Building the Kantorovich potential of three electrons on 12 sites of a triangular lattice

A finite lattice model has three electrons, at most one per site. Along two unit vectors at 60°, the sites are A (2,0), B (3,0), C (0,1), D (1,1), E (2,1), F (3,1), G (0,2), H (1,2), J (2,2), K (0,3), L (1,3), M (2,3):

     A B
  C D E F
   G H J
    K L M

The Coulomb pair energy 36/r is rounded to w = 36, 21, 18, 14, 12, 10 at squared distances r² = 1, 3, 4, 7, 9, 12. The mean occupations are ρ = A 0.2, B 0.2, C 0.2, D 0.2, E 0.2, F 0.2, G 0.4, H 0.4, J 0.4, K 0.2, L 0.2, M 0.2. A plan is a mixture of configurations (lists of occupied sites) with these means, and V is the least mean repulsion of any plan. No quantum state with these occupations has less.

The pair energies are
   B  C  D  E  F  G  H  J  K  L  M
A 36 21 36 36 21 18 21 18 14 14 12
B    14 21 36 36 14 18 21 12 14 14
C       36 18 12 36 21 14 18 14 10
D          36 18 36 36 21 21 18 14
E             36 21 36 36 18 21 18
F                14 21 36 14 18 21
G                   36 18 36 21 14
H                      36 36 36 21
J                         21 36 36
K                            36 18
L                               36

Given any potential u on the sites, call a configuration's repulsion minus its sum of u its net energy. If c is the lowest of the 220 net energies, averaging gives V ≥ c + Σ u_i ρ_i. Start from the Fermi–Amaldi potential, 2/3 of Σ_{j≠i} w_ij ρ_j, rounded: u = A 41, B 39, C 38, D 51, E 54, F 42, G 42, H 52, J 46, K 45, L 48, M 38. The lowest are CEL, DFL, with c = 53 − 38 − 54 − 48 = −87, so V ≥ −87 + 135.2 = 48.2.

If every lowest configuration has at most k electrons in a set S, but ρ(S) > k, raising u on S by δ gains δ(ρ(S) − k), until a fuller configuration ties. Each step scans many sets for an S with a large gain. It lists the configurations that are lowest, then one that ties with them soonest and its present net energy.
1. S = GHJ has ρ = 1.2 but gets none from CEL, DFL. AGJ has 2 there, at 54 − 41 − 42 − 46 = −75, so δ = 12/2 = 6. Now u = (41, 39, 38, 51, 54, 42, 48, 58, 52, 45, 48, 38), c = −87, V ≥ 55.4.
2. S = H has ρ = 0.4 but gets none from AGJ, CEL, DFL, EGL, EGM. CFH has 1 there, at 54 − 38 − 42 − 58 = −84, so δ = 3. Now u = (41, 39, 38, 51, 54, 42, 48, 61, 52, 45, 48, 38), c = −87, V ≥ 56.6.
3. S = BDEHJK has ρ = 1.6 but gets 1 from AGJ, CEL, CFH, DFL, EGL, EGM. BGJ has 2 there, at 53 − 39 − 48 − 52 = −86, so δ = 1. Now u = (41, 40, 38, 52, 55, 42, 48, 62, 53, 46, 48, 38), c = −88, V ≥ 57.2.
4. S = HJLM has ρ = 1.2 but gets 1 from AGJ, BGJ, CEL, CFH, DFL, DJK, EGL, EGM. AHM has 2 there, at 54 − 41 − 62 − 38 = −87, so δ = 1. Now u = (41, 40, 38, 52, 55, 42, 48, 63, 54, 46, 49, 39), c = −89, V ≥ 57.4.

The lowest configurations can now be mixed into ρ, and such a plan attains the bound:
probability | configuration | repulsion | sum of u
0.2 | AHM | 21 + 12 + 21 = 54 | 143
0.2 | BGJ | 14 + 21 + 18 = 53 | 142
0.2 | CFH | 12 + 21 + 21 = 54 | 143
0.2 | DJK | 21 + 21 + 21 = 63 | 152
0.2 | EGL | 21 + 21 + 21 = 63 | 152
Hence V = 0.2·54 + 0.2·53 + 0.2·54 + 0.2·63 + 0.2·63 = 57.4, which is 44.12 below the mean field, Σ_{i<j} w_ij ρ_i ρ_j = 101.52. Relative to that 44.12, the gap was 21% initially, 4.5% after step 1, 1.8% after step 2 and 0.45% after step 3.

Other starting points would have given:
trial potential | u, rounded | lowest | V ≥ | gap
zero | 0, 0, 0, 0, 0, 0, 0, 0, 0, 0, 0, 0 | BCM | 38 | 44%
the Hartree potential Σ_{j≠i} w_ij ρ_j | 61, 58, 57, 77, 81, 64, 64, 78, 69, 67, 71, 57 | DFL | 45 | 28%
the potential of ρ less the one unit of charge nearest the site (its own first) | 35, 32, 31, 48, 52, 35, 42, 56, 48, 39, 43, 31 | EGL | 53.6 | 8.6%